Is Seidl's plan optimal for three electrons with a softened Coulomb repulsion?

On a continuous line, the unit cells from x = 0 to 10 have constant densities ρ = A 0.5, B 0.95, C 0.5, D 0.3, E 0.2, F 0.15, G 0.1, H 0.1, J 0.1, K 0.1. Pairs at distance d repel with w = 1/√(d² + 6.25). V is the least mean repulsion of any plan, a joint distribution of the 3 positions with density ρ.

Bounds on V are rounded outwards (lower ones down, upper ones up), and percentages come from the printed numbers. Numbers after “at least” are rounded down, and those after “within” up, as is the constant κ.

With ∫xρ = 8.9 and ∫x²ρ = 44.00, the mean d² of a pair is at most (44.00 − 79.21/3) ≈ 17.6, which would need a fixed centre of mass. As w is falling and convex in d², V ≥ 0.614.

The running totals of ρ are 0.5, 1.45, 1.95, 2.25, 2.45, 2.6, 2.7, 2.8, 2.9, 3. Seidl's plan puts particles where they reach t, t + 1 and t + 2, for t uniform in (0, 1), moving linearly through
t | positions | repulsion, at the unrounded positions
0 | 0, 1.53, 3.17 | 0.924
0.25 | 0.5, 1.79, 4 | 0.888
0.45 | 0.9, 2, 5 | 0.830
0.5 | 1, 2.1, 5.33 | 0.811
0.6 | 1.11, 2.3, 6 | 0.767
0.7 | 1.21, 2.5, 7 | 0.708
0.8 | 1.32, 2.7, 8 | 0.661
0.9 | 1.42, 2.9, 9 | 0.621
0.95 | 1.47, 3, 9.5 | 0.604
1 | 1.53, 3.17, 10 | 0.585
Integrating over t gives V ≤ 0.7842742. The plan would be optimal if w were convex in d, but w is concave below d ≈ 1.77. The tangent at d = 3.19 stays under w down to 0, and using it on that stretch makes w convex and gives V ≥ 0.7640918. The two differ because neighbours come within 1.10.

A plan on cell centres becomes a continuous one, with the same distances, when all particles slide together across their cells. This one gives V ≤ 0.7941:
probability | cells | d | repulsion, rounded
0.15 | ABD | 1, 3, 2 | 0.3714 + 0.2561 + 0.3123 = 0.9398
0.1 | ACD | 2, 3, 1 | 0.3123 + 0.2561 + 0.3714 = 0.9398
0.05 | ACF | 2, 5, 3 | 0.3123 + 0.1789 + 0.2561 = 0.7473
0.1 | ACG | 2, 6, 4 | 0.3123 + 0.1538 + 0.2120 = 0.6781
0.1 | ACH | 2, 7, 5 | 0.3123 + 0.1345 + 0.1789 = 0.6257
0.2 | BBE | 0, 3, 3 | 0.4000 + 0.2561 + 0.2561 = 0.9122
0.1 | BBF | 0, 4, 4 | 0.4000 + 0.2120 + 0.2120 = 0.8240
0.1 | BCJ | 1, 7, 6 | 0.3714 + 0.1345 + 0.1538 = 0.6597
0.05 | BCK | 1, 8, 7 | 0.3714 + 0.1193 + 0.1345 = 0.6252
0.05 | BDK | 2, 8, 6 | 0.3123 + 0.1193 + 0.1538 = 0.5854

For a lower bound, take any plan and round each coordinate up or down at random, independently and without bias, to a mesh of spacing h. That adds a variance of h²/6 on average, so if w″ ≤ κ the repulsion rises by at most κh²/6 for each pair, or κh²/2 in all. Here w″ peaks at d² = 9.375, and κ = 0.013 suffices. Whatever the plan, each cell's weight goes equally to its ends, giving node occupations m. So for any potential u on the nodes, the rounded plan costs at least the mesh bound, Σmu + min(repulsion − Σu), minimized over all their configurations. For h = 1, with an optimal u rounded:
x = 0, 1, 2, 3, 4, 5, 6, 7, 8, 9, 10: m = 0.25, 0.725, 0.725, 0.4, 0.25, 0.175, 0.125, 0.1, 0.1, 0.1, 0.05; u = 0.3322, 0.4353, 0.489, 0.4613, 0.3582, 0.2579, 0.1807, 0.1225, 0.0718, 0.0316, 0
Rounded down, Σmu is 1.11754 and the minimum is −0.34274, with particles at 1, 2 and 5.

Finer meshes, with upper bounds from sliding plans across cells of side h (the best of which stands for V in gap/V), give
h | nodes | mesh bound | κh²/2, rounded up | V ≥ | V ≤ | gap/V | time
1 | 11 | 0.7748 | 0.0065 | 0.7683 | 0.7941 | 3.3% | 0.01 s
1/2 | 21 | 0.7809 | 0.0017 | 0.7792 | 0.7854 | 0.79% | 0.01 s
1/4 | 41 | 0.78254 | 0.00041 | 0.78213 | 0.78350 | 0.17% | 0.03 s
1/8 | 81 | 0.78285 | 0.00011 | 0.78274 | 0.78311 | 0.047% | 0.1 s
1/16 | 161 | 0.782924 | 0.000026 | 0.782898 | 0.782995 | 0.012% | 0.5 s
1/32 | 321 | 0.7829475 | 0.0000064 | 0.7829411 | 0.7829626 | 0.0027% | 3 s

In the finest mesh plan, particles can coincide, and the centre of mass has variance 0.83, against 0.94 in Seidl's. A particle's mean distance to its nearest neighbour, by its cell, is (uncertified)
cell | A | B | C | D | E | F | G | H | J | K
Seidl's plan | 1.29 | 1.33 | 1.29 | 1.87 | 2.61 | 3.35 | 4.10 | 4.90 | 5.70 | 6.48
mesh plan | 1.53 | 1.01 | 1.48 | 1.65 | 2.69 | 3.73 | 4.10 | 4.90 | 5.70 | 6.48

The best of these bounds are 0.7829411 ≤ V ≤ 0.7829626, so Seidl's plan is too high by at least 0.16%. Changing the range in w = 1/√(d² + s), and taking the better of the mesh h = 1/16 and the bounds from Seidl's plan:
s | V ≥ | V ≤ | Seidl's plan | which is
1 | 1.12984 | 1.13029 | 1.13029 | within 0.040%, but not proved optimal
2.25 | 0.994944 | 0.995186 | 0.995330 | too high by at least 0.014%
16 | 0.58297 | 0.58301 | 0.58627 | too high by at least 0.55%
56.25 | 0.35970 | 0.35971 | 0.36189 | too high by at least 0.60%